Ground state of 4 logarithmic charges on the half-line x > −1 beside 2 fixed charges

4 classical unit charges move on the half-line x > −1, with the pair energy −ln|x − x′|. Each also has the energy U(x) = x − (3/2) ln|x + 1| − 5 ln|x|, from a uniform field, a charge 3/2 fixed at −1 and a charge 5 fixed at 0. Find the lowest energy E₀, and how many charges lie on each side of 0.

Bounds, including the cost of any other n, are rounded outwards (lower ones down, upper ones up). Gaps come from the printed bounds.

With the order fixed, and the number n of charges left of 0, every term is convex, so the energy lies above its tangent plane and a stationary point is that sector's minimum. Following Stieltjes, let y = Π(x − x_i). The force on x_i from the other mobile charges is y″/(2y′), and must equal U′ = 1 − (3/2)/(x + 1) − 5/x. So (x² + x)y″ + (−2x² + 11x + 10)y′ vanishes at all 4 zeros of y, and is a multiple of y. The leading power fixes the factor as −8x + λ, with λ still free.

Moving −8xy to the left leaves a tridiagonal eigenvalue problem for λ:
1 ↦ 8x
x ↦ 6x² + 11x + 10
x² ↦ 4x³ + 24x² + 22x
x³ ↦ 2x⁴ + 39x³ + 36x²
x⁴ ↦ 56x⁴ + 52x³
The leading minors of λ minus this matrix, by the three-term recursion, are
λ
λ² − 11λ − 80
λ³ − 35λ² + 52λ + 1920
λ⁴ − 74λ³ + 1273λ² + 1476λ − 63360
λ⁵ − 130λ⁴ + 5313λ³ − 66172λ² − 151424λ + 3348480

The last has 5 real roots. Each gives a y with a different n, as isolating its zeros in interval arithmetic shows, so every sector is covered. Σx and E use the unrounded zeros.
λ | Σx | zeros | n | E, at least
−6.39 | 31.195 | 3.58, 5.925, 8.845, 12.845 | 0 | −29.431244
8.285 | 23.858 | −0.803, 4.835, 7.883, 11.943 | 1 | −23.8881
24.375 | 15.812 | −0.87, −0.652, 6.548, 10.786 | 2 | −13.5204
42.109 | 6.945 | −0.905, −0.749, −0.532, 9.131 | 3 | 1.7630
61.621 | −2.811 | −0.926, −0.805, −0.641, −0.439 | 4 | 22.2584
Each sector attains its E, so −29.431244 ≤ E₀ ≤ −29.431243, with n = 0. Any other n costs at least 5.5 more. For n = 0, y ≈ x⁴ − 31.20x³ + 341.0x² − 1540x + 2410.

Cluster bounds, for comparison. Averaging over all subsets of m charges, E is 12/(m(m − 1)) times the mean energy of a subset in the weaker field tU, with t = (m − 1)/3. The same equation gives a subset's minimum. The last column is the gap per pair, relative to the unit coupling.
m | t | best positions | minimum | factor | lower bound | gap
2 | 1/3 | 4.338, 11.258 | −5.30708 | 6 | −31.843 | 40%
3 | 2/3 | 3.839, 7.29, 12.267 | −15.11685 | 2 | −30.234 | 13%